The vertical singlet–triplet gap of 1,2,4-oxadiazole, by partitioning

1,2,4-Oxadiazole, C₂H₂N₂O, is the planar ring O–N–CH–N–CH, numbered 1 to 5 in that order. The ring atoms lie on a circle in the yz plane, with z pointing from its centre to O1 and numbers increasing from +z towards +y, and outside bonds are radial. It has O1–N2 = 1.37, N2–C3 = 1.31, C3–N4 = 1.37, N4–C5 = 1.29, C5–O1 = 1.34 and C–H = 1.09 Å. Ĥ is the Coulomb Hamiltonian of 6 π electrons (30 more are frozen) in 5 orbitals: π₁² π₂² π₃² of Hartree–Fock (RHF) in cc-pVDZ, and the 2 virtual π combinations closest to the STO-3G space. Its rounded integrals define a finite-basis problem, not the continuum one. Energies are in mEh, with totals counted from E(RHF) = −260.609 Eh. The Fock levels are π₁ −689 (51% on O1), π₂ −472 (39% on N4), π₃ −408 (44% on N2), π₄ 193 (35% on C5) and π₅ 303. Percentages are uncertified weights of orbitals on atoms and, below, of vectors in excitations i → a of the RHF determinant (only the largest are listed). The active orbitals are then relaxed to minimize the mean energy of the two states below (CASSCF), and keep their names.

Bound G = E(triplet) − E(singlet) between the lowest states of each spin in these orbitals (labels in Cs), from growing sets of perturbatively selected configurations. Bounds are rounded outwards. Widths are taken from the printed bounds; other table entries, intermediate steps and diagnostics use unrounded values.

As an exception, the bounds on G come from the printed bounds on the two energies. The Ritz bound U is rounded up.

Each set starts from the heaviest configuration in its spin's lowest state, as found by an untimed diagonalization. The kept configurations give a Ritz bound U, with residual r. Replacing Ĥ's block among the others by anything smaller gives a lower bound, as a small Schur complement. Two choices are a flat floor q, and a scaled diagonal U + κ(D − U), with D each configuration's mean energy. The best q and κ are found from that whole block, and proved by Cholesky factorizations. For small r, the scaled bound is usually about U − e₂/κ, where e₂ = Σr²/(D − U) is the second-order correction.

The singlet (50 ¹A′ states) starts from RHF's occupations. Its largest second-order terms are 14.3 (π₃² → π₄²), 11.6 (π₂ π₃ → π₄ π₅) and 6.98 (π₃² → π₅²). With a residual norm of 215.70 and q = 230, the flat bound is 116.64 − √(113.36² + 215.70²) ≈ −127.1.
kept | ms | U | ‖r‖ | q | flat bound | e₂ | κ | scaled bound | state that limits κ
1 | 3 | 3.3 | 216 | 230 | −127.1 | 56.5 | 0.38 | −105.8 | 23% π₂ → π₄
2 | 2 | −10.6 | 200 | 248 | −120.8 | 43.6 | 0.43 | −94.7 | 35% π₂ → π₄
6 | 2 | −32.8 | 154 | 303 | −99.7 | 23.5 | 0.56 | −74.9 | 35% π₂ → π₄
9 | 2 | −46.5 | 106 | 310 | −79.2 | 9.62 | 0.61 | −62.7 | 20% π₂ → π₄
15 | 2 | −54.1 | 59.9 | 330 | −65.4 | 2.78 | 0.62 | −59.1 | 39% π₂ → π₄
22 | 2 | −56.0 | 37.8 | 447 | −59.8 | 0.956 | 0.68 | −57.7 | 22% π₁ π₂ → π₄ π₅
With 15 kept, the scaled bound is 2.0 under the uncertified −57.085, and the flat one 8.3. Plain U − e₂ is no bound: with 1 kept it gives −53.2, above that −57.085.

The triplet (45 ³A′ states) starts from π₃ → π₄. Left outside is a state that is 51% π₂ → π₄, too low for a useful κ. With a residual norm of 182.41 and q = 173, the flat bound is 175.79 − √(2.79² + 182.41²) ≈ −6.7.
kept | ms | U | ‖r‖ | q | flat bound | e₂ | κ | scaled bound | state that limits κ
1 | 1 | 178.6 | 182 | 173 | −6.7 | – | – | – | 51% π₂ → π₄
2 | 2 | 164.3 | 183 | 174 | −16.4 | 53.3 | 0.05 | −3.8 | 50% π₂ → π₄
4 | 2 | 147.6 | 158 | 227 | 24.0 | 31.4 | 0.38 | 81.0 | 75% π₂ → π₄
8 | 2 | 129.2 | 119 | 405 | 80.6 | 16.8 | 0.58 | 99.3 | 44% π₁ → π₄
15 | 3 | 120.0 | 85.9 | 424 | 92.0 | 8.89 | 0.64 | 104.2 | 27% π₂ π₃ → π₄²
20 | 2 | 112.8 | 56.7 | 689 | 106.2 | 2.75 | 0.70 | 108.2 | 29% π₁ π₃ → π₄ π₅
With 15 kept, the scaled bound is 5.5 under the uncertified 109.666, and the flat one 18. Plain U − e₂ is no bound: with 2 kept it gives 111.0, above that 109.666. Ignoring the signs outside the kept 15, as Gershgorin's discs do, would cut κ from 0.64 to 0.21.

Row by row, with the better lower bound, G lies in [−10.0, 284.4], [6.8, 259.0], [113.8, 222.5], [145.8, 191.9], [158.3, 179.1] and [164.2, 170.5]. The last is [4.46, 4.64] eV, with a width of 3.8% of the uncertified |G| = 166.8 mEh. In this space the singlet is lower, as row 2 is the first to show.